25 + 7 unequal charges on the sphere S⁴ with the inverse-cube repulsion 1/r³

32 classical particles lie on the unit sphere in ℝ⁵: 25 of kind A with charge q = 1 and 7 of kind B with charge q = 2. A pair at chord distance r has the energy qq′ times 1/r³. Enclose the lowest total energy E₀.

Bounds are rounded outwards (lower ones down, upper ones up). Unless stated otherwise, gaps come from the printed bounds.

With t = x·y = 1 − r²/2, two unit charges have f(t) = 1/(2 − 2t)^(3/2). The zonal polynomials of S⁴ are P₁ = t, P₂ = (5t² − 1)/4, P₃ = (7t³ − 3t)/4, P₄ = (21t⁴ − 14t² + 1)/8, … By the addition theorem, Σ_ij z_i z_j P_k(t_ij) ≥ 0 for any weights z.

First take z = q. Then any h = Σ c_k P_k ≤ f with c₁, c₂, … ≥ 0 gives E₀ ≥ [1521c₀ − 53h(1)]/2, as Σq = 39 and Σq² = 53. That is the Delsarte–Yudin problem for M = 1521/53 ≈ 28.698 equal particles. If their low multipoles vanished, a particle's partners would have Σ t^j = M⟨t^j⟩ − 1, with the uniform average ⟨t^j⟩, that is −1, 4.7396, −1, 1.4598, −1, … The best h of degree m touches f at the nodes t of their Gauss or Radau rule, with weights w, and proves 26.5 Σ w f. The table uses the unrounded t and w.
m | t (w) | f(t) | lower bound
1 | −0.036 (27.7) | 0.3352 | 246.0
2 | −1 (4.28), 0.140 (23.42) | 0.1250, 0.4434 | 289.3
3 | −0.503 (12.11), 0.327 (15.58) | 0.1918, 0.6407 | 326.1
4 | −1 (0.91), −0.388 (13.16), 0.368 (13.63) | 0.1250, 0.2162, 0.7039 | 332.63

A single h touches f at the same t for all pairs, whatever their charges. Instead give pairs of the kinds a and b their own h_ab = c_ab + Σ G_k[a, b] P_k ≤ f. If the matrices G_k are positive semidefinite, each multipole term T_k = ½ Σ_ij q_i q_j G_k[a_i, a_j] P_k(t_ij) is nonnegative, and E is a constant plus Σ_pairs qq′(f − h_ab) + Σ T_k. A certificate of degree 4, checked in interval arithmetic, is
h_AA = 0.56699 + 1.0523 P₁ + 1.0886 P₂ + 0.7863 P₃ + 0.308 P₄
h_AB = 0.5472 + 0.9488 P₁ + 0.9095 P₂ + 0.5724 P₃ + 0.1867 P₄
h_BB = 0.52459 + 0.856 P₁ + 0.7599 P₂ + 0.4167 P₃ + 0.1132 P₄
The G_k pass an exact positivity test, with determinants 0.00055, 3.7×10⁻⁵, 9.5×10⁻⁶, 8.7×10⁻⁶. The constant is qq′c_ab for each pair, less ½q² Σ_k G_k[a, a] for each particle:
E₀ ≥ 300 × 0.56699 + 350 × 0.5472 + 84 × 0.52459 − 12.5 × 3.2352 − 14 × 2.1458 = 335.20136.

Semidefinite programs give the best certificates. The middle columns are the dual optimum's nearest shell with at least 0.05 partners, as t (partners), and are uncertified.
degree | A around A | A around B | B around B | lower bound | seconds
1 | −0.018 (24) | −0.044 (25) | −0.07 (6) | 246.2 | 0.07
2 | 0.17 (19.67) | 0.128 (22.17) | 0.084 (4.61) | 289.7 | 0.1
4 | 0.44 (10.3) | 0.337 (13.68) | 0.23 (3.18) | 335.25 | 0.2
5 | 0.444 (10.35) | 0.352 (12) | 0.239 (3.98) | 336.36 | 0.2
6 | 0.444 (10.35) | 0.352 (12) | 0.239 (3.98) | 336.36 | 0.3
10 | 0.444 (10.62) | 0.352 (11.3) | 0.241 (4.49) | 336.36 | 0.5
18 | 0.444 (10.62) | 0.352 (11.3) | 0.241 (4.49) | 336.36 | 0.8

The best of 800 numerical descents has its nearest pairs in these ranges (up to four in a row).
pairs | t (partners) | energy of all such pairs
A around A | 0.53 to 0.39 (10.24), 0.29 (0.08), 0.05 to −0.001 (3.84), −0.12 to −0.13 (0.32) | 158.484
A around B | 0.37 to 0.28 (9.86), −0.33 to −0.37 (6), −0.45 to −0.51 (8.14), −0.98 to −0.99 (1) | 135.577
B around B | 0.29 to 0.25 (5.14), −0.43 (0.86) | 43.643
So 336.36 ≤ E₀ ≤ 337.71. Relative to the upper bound, the gap is 1.5% with a single h of degree 4, and with matrices 27% at degree 1, 14% at 2, 0.73% at 4, 0.40% at 5, 0.40% at 6, 0.40% at 10 and 0.40% at 18.

From unrounded values, the last gap comes from f − h on AA pairs (46%), T₄ (19%), f − h on AB pairs (12%), T₃ (7%) and other terms, each no larger (16% in all). In the degree-18 certificate, the top eigenvectors of G₁, G₂, …, times the charges, weight a B 1.77, 1.6, 1.37, 0.99, 0.38 times as much as an A, against the charge ratio 2.